Proving Temple's hypothesis for ¹Σ⁺, ³Σ⁺ and ³Π in BeLiHe⁷⁺ (line with spacings R and 2R, R = 0.8 bohr)

Two electrons move in the continuum around fixed nuclei: Be, Li and He lie on a line in that order, with spacings R and 2R, where R = 0.8. In atomic units Ĥ = h₁ + h₂ + 1/r₁₂, with h = −∇²/2 − 4/r_Be − 3/r_Li − 2/r_He. Energies omit the nuclear repulsion, 12/0.8 + 6/1.6 + 8/2.4 ≈ 22.083. The point group is C∞v, of whose rotations about the z axis only multiples of 45° are used to sort the states. In each of the sectors ¹Σ⁺ (totally symmetric), ³Σ⁺ and ³Π (transforming like x), the levels are E₀ ≤ E₁ ≤ …, with each multiplet counted once. How much repulsion must a bound on E₁ keep for Temple's inequality to bound E₀?

Bounds are rounded outwards (lower ones and ρ down, upper ones up). Gaps and widths come from the printed numbers, and the gaps are rounded up.

For a normalized ψ of K symmetrized correlated Gaussians, λ = ⟨Ĥ⟩ is an upper bound and r = (Ĥ − λ)ψ is the residual. If λ < ρ ≤ E₁, then (Ĥ − E₀)(Ĥ − ρ) ≥ 0, which gives Temple's E₀ ≥ λ − ‖r‖²/(ρ − λ). Even with half its kinetic energy, h is certified to stay above −24. So with T the electrons' kinetic energy and any s > 0, Ĥ + c ≥ (T + s)/2 for c = 48 + s/2. Dividing the product by Ĥ + c discounts the residual's short wavelengths, and gives the weighted bound E₀ ≥ λ − μ(ρ + c)/(ρ − λ) for a certified μ ≥ 2⟨r|(T + s)⁻¹|r⟩. Both norms are rounded up far enough to cover the rounding of λ.

The states of h below −2 are counted by the eigenvalues above 1 of its Birman–Schwinger kernel. Expanding that in 1950 Sturmians, with a bound on the rest, shows that eigenvalue number 29 is at most 0.979, so there are only 28: 10×σ + 5×π + 3×δ + φ. Gaussian orbitals |i⟩ approximate those, and 2×π + 4×σ more, marked °, allow for correlation. Bounds on their residuals prove h ≥ Σ eᵢ|i⟩⟨i| − 2(1 − P), where P projects on all 36. These are the main ones used below, with their radius about the centre of charge, their mean inverse distance from each kind of centre (which shows where they sit) and their e:

orbital | √⟨r²⟩ | ⟨1/r_Be⟩ | ⟨1/r_Li⟩ | ⟨1/r_He⟩ | e
1σ | 0.788 | 3.56 | 1.71 | 0.45 | −12.993
2σ | 0.656 | 1.89 | 2.90 | 0.59 | −9.413
1π | 1.07 | 1.21 | 1.18 | 0.48 | −5.804
3σ | 1.50 | 0.56 | 0.86 | 1.81 | −5.714
4σ | 1.5 | 1.08 | 0.82 | 0.58 | −4.783
5σ | 1.6 | 0.99 | 1.01 | 0.48 | −3.926
2π | 1.5 | 0.79 | 0.81 | 0.63 | −3.924
6σ | 1.7 | 0.83 | 0.91 | 1.07 | −3.680
3π | 2.1 | 0.63 | 0.68 | 0.43 | −3.116
4π | 2.2 | 0.57 | 0.55 | 0.63 | −2.692
5π | 2.8 | 0.47 | 0.48 | 0.39 | −2.264
10σ | 3.2 | 0.42 | 0.46 | 0.54 | −2.054
7π° | 1.6 | 1.90 | 1.05 | 0.44 | −0.880
14σ° | 1.8 | 2.45 | 1.62 | 0.86 | −0.127

Without repulsion a configuration has its bare energy, the sum of its e. A state with an electron outside P is only known to lie above −12.993 − 2 = −14.993, a ceiling on every bound from these orbitals. Bazley's projection restores part of the repulsion: by Cauchy–Schwarz, 1/r₁₂ is at least the operator that is (Q r₁₂ Q)⁻¹ on a set Q of configurations and 0 elsewhere, so that replacement lowers every level. A bound is set either by an eigenvalue of the matrix inside Q or by something left outside. Q starts from the lowest two configurations. Each later step adds the lowest one outside if that holds the bound down, and otherwise the one that gains most at that step. The first few give a certificate: with their bare energies D on a diagonal and a rounded matrix M ≥ Q r₁₂ Q, completing squares in D + M⁻¹ − x leaves as many negative ones as there are eigenvalues below x. That is done with the exact M⁻¹ and shown rounded, without terms under 0.0005, and rounding M and x can leave it a little below the table's row for the same configurations. The conclusions use each table's last row, and not these short certificates. Each table also shows how far below λ the two bounds on E₀ fall with that ρ, rounded up.

¹Σ⁺ has 14·15/2 (σ⊗σ) + 7·8/2 (π⊗π) + 3·4/2 (δ⊗δ) + 1·2/2 (φ⊗φ) = 140 configurations. With K = 256 (25 s), λ = −23.9000327, ‖r‖² = 1.09, s = 10, c = 53 and μ = 4.58×10⁻⁶.

added to Q | its bare energy | ρ set by | ρ | ρ − λ | Temple gap | weighted gap
nothing |  | 1σ 2σ | −22.406 | 1.4940327 | 0.730 | 0.0000938
(1σ)² | −12.993 − 12.993 = −25.986 | 1σ 2σ | −22.406 | 1.4940327 | 0.730 | 0.0000938
1σ 2σ | −12.993 − 9.413 = −22.406 | Q's matrix | −20.913 | 2.9870327 | 0.365 | 0.0000492
1σ 6σ | −12.993 − 3.680 = −16.673 | Q's matrix | −20.883 | 3.0170327 | 0.362 | 0.0000488
1σ 3σ | −12.993 − 5.714 = −18.707 | Q's matrix | −20.851 | 3.0490327 | 0.358 | 0.0000483
1σ 14σ° | −12.993 − 0.127 = −13.120 | Q's matrix | −20.824 | 3.0760327 | 0.355 | 0.0000480
1σ 10σ | −12.993 − 2.054 = −15.047 | Q's matrix | −20.804 | 3.0960327 | 0.353 | 0.0000477
all 140 |  | Q's matrix | −20.646 | 3.2540327 | 0.335 | 0.0000456

Dropping the repulsion already gives ρ > λ. For the first three, with x = −20.886:

rows of M | rows of M⁻¹, to four decimals | diagonal of D + M⁻¹ − x
0.607  −0.129  −0.014 | 1.7166  0.3208  0.0412 | −3.3834
−0.129  0.711  −0.161 | 0.3208  1.4949  0.1335 | −0.0251
−0.014  −0.161  1.836 | 0.0412  0.1335  0.5567 | 4.7697

The quadratic form is about 4.770(v₃ + 0.009v₁ + 0.028v₂)² − 3.384(v₁ − 0.094v₂)² + 0.0014v₂². Outside Q nothing is below (2σ)² at −18.826, so E₁ ≥ −20.886, against the table's −20.883.

³Σ⁺ has 14·13/2 (σ⊗σ) + 7·6/2 (π⊗π) + 3·2/2 (δ⊗δ) = 115 configurations. With K = 256 (21 s), λ = −21.2429523, ‖r‖² = 0.979, s = 10, c = 53 and μ = 7.95×10⁻⁶.

added to Q | its bare energy | ρ set by | ρ | ρ − λ | Temple gap | weighted gap
nothing |  | 1σ 3σ | −18.707 | 2.5359523 | 0.387 | 0.0001076
1σ 2σ | −12.993 − 9.413 = −22.406 | 1σ 3σ | −18.707 | 2.5359523 | 0.387 | 0.0001076
1σ 3σ | −12.993 − 5.714 = −18.707 | Q's matrix | −18.200 | 3.0429523 | 0.322 | 0.0000910
1σ 6σ | −12.993 − 3.680 = −16.673 | Q's matrix | −18.186 | 3.0569523 | 0.321 | 0.0000906
2σ 3σ | −9.413 − 5.714 = −15.127 | Q's matrix | −18.178 | 3.0649523 | 0.320 | 0.0000904
1σ 5σ | −12.993 − 3.926 = −16.919 | Q's matrix | −18.173 | 3.0699523 | 0.319 | 0.0000902
1σ 4σ | −12.993 − 4.783 = −17.776 | Q's matrix | −18.171 | 3.0719523 | 0.319 | 0.0000902
all 115 |  | Q's matrix | −18.155 | 3.0879523 | 0.318 | 0.0000898

Dropping the repulsion already gives ρ > λ. For the first three, with x = −18.187:

rows of M | rows of M⁻¹, to four decimals | diagonal of D + M⁻¹ − x
0.967  −0.132  −0.124 | 1.0568  0.0846  0.0864 | −3.1622
−0.132  1.994  −0.337 | 0.0846  0.5242  0.1014 | 0.0042
−0.124  −0.337  1.846 | 0.0864  0.1014  0.5660 | 2.0800

The quadratic form is about −3.162(v₁ − 0.027v₂ − 0.027v₃)² + 2.082(v₃ + 0.050v₂)² + 0.0013v₂². Outside Q nothing is below 1σ 4σ at −17.776, so E₁ ≥ −18.187, against the table's −18.186.

³Π has 14·7 (σ⊗π) + 7·3 (π⊗δ) + 3·1 (δ⊗φ) = 122 configurations. With K = 256 (44 s), λ = −17.75493, ‖r‖² = 0.965, s = 10, c = 53 and μ = 4.83×10⁻⁵. This ψ also reaches ³Φ, which Bazley's bound puts above −14.993.

added to Q | its bare energy | ρ set by | ρ | ρ − λ | Temple gap | weighted gap
nothing |  | 1σ 2π | −16.917 | 0.83793 | 1.16 | 0.00208
1σ 1π | −12.993 − 5.804 = −18.797 | 1σ 2π | −16.917 | 0.83793 | 1.16 | 0.00208
1σ 2π | −12.993 − 3.924 = −16.917 | Q's matrix | −16.289 | 1.46593 | 0.659 | 0.00121
1σ 4π | −12.993 − 2.692 = −15.685 | Q's matrix | −16.275 | 1.47993 | 0.653 | 0.00120
1σ 7π° | −12.993 − 0.880 = −13.873 | Q's matrix | −16.262 | 1.49293 | 0.647 | 0.00119
1σ 5π | −12.993 − 2.264 = −15.257 | Q's matrix | −16.246 | 1.50893 | 0.640 | 0.00118
2σ 1π | −9.413 − 5.804 = −15.217 | Q's matrix | −16.244 | 1.51093 | 0.639 | 0.00118
all 122 |  | Q's matrix | −16.229 | 1.52593 | 0.633 | 0.00117

Dropping the repulsion already gives ρ > λ. For the first three, with x = −16.276:

rows of M | rows of M⁻¹, to four decimals | diagonal of D + M⁻¹ − x
1.091  −0.163  −0.084 | 0.9361  0.1045  0.0504 | −1.5849
−0.163  1.631  −0.355 | 0.1045  0.6462  0.1038 | 0.0052
−0.084  −0.355  2.295 | 0.0504  0.1038  0.4536 | 1.0446

The quadratic form is about −1.585(v₁ − 0.066v₂ − 0.032v₃)² + 1.046(v₃ + 0.102v₂)² + 0.0011v₂². Outside Q nothing is below 1σ 3π at −16.109, so E₁ ≥ −16.276, against the table's −16.275.

Below, E₀ is enclosed by λ and the smallest gap. Separate Ritz calculations bound E₁ from above. The width of E₀'s enclosure is given relative to the ionization energy (the ion's ground energy, from a separate trial function, less this level's upper bound: −12.989 + 23.900 = 10.911 for ¹Σ⁺, −12.989 + 21.242 = 8.253 for ³Σ⁺, −12.989 + 17.754 = 4.765 for ³Π).

sector | leading configurations of E₀ → E₁ (uncertified) | E₀ | width | E₁ | E₁ − E₀
¹Σ⁺ | (1σ)² (97%) → 1σ 2σ (95%) | [−23.9000783, −23.9000327] | 0.00042% | [−20.646, −20.476] | [3.254, 3.425]
³Σ⁺ | 1σ 2σ (over 99%) → 1σ 3σ (98%) | [−21.2430421, −21.2429523] | 0.0011% | [−18.155, −18.143] | [3.087, 3.101]
³Π | 1σ 1π (98%) → 1σ 2π (95%) | [−17.75610, −17.75493] | 0.025% | [−16.229, −16.203] | [1.525, 1.554]

The second Ritz value of ψ's Gaussians, −18.119 in ³Σ⁺ and −16.192 in ³Π, is above E₁ and would be a false ρ. The lowest triplet is ³Σ⁺, as the same methods give ³Π ≥ −17.75610, ³Δ ≥ −15.737 and at least −14.993 in every other sector.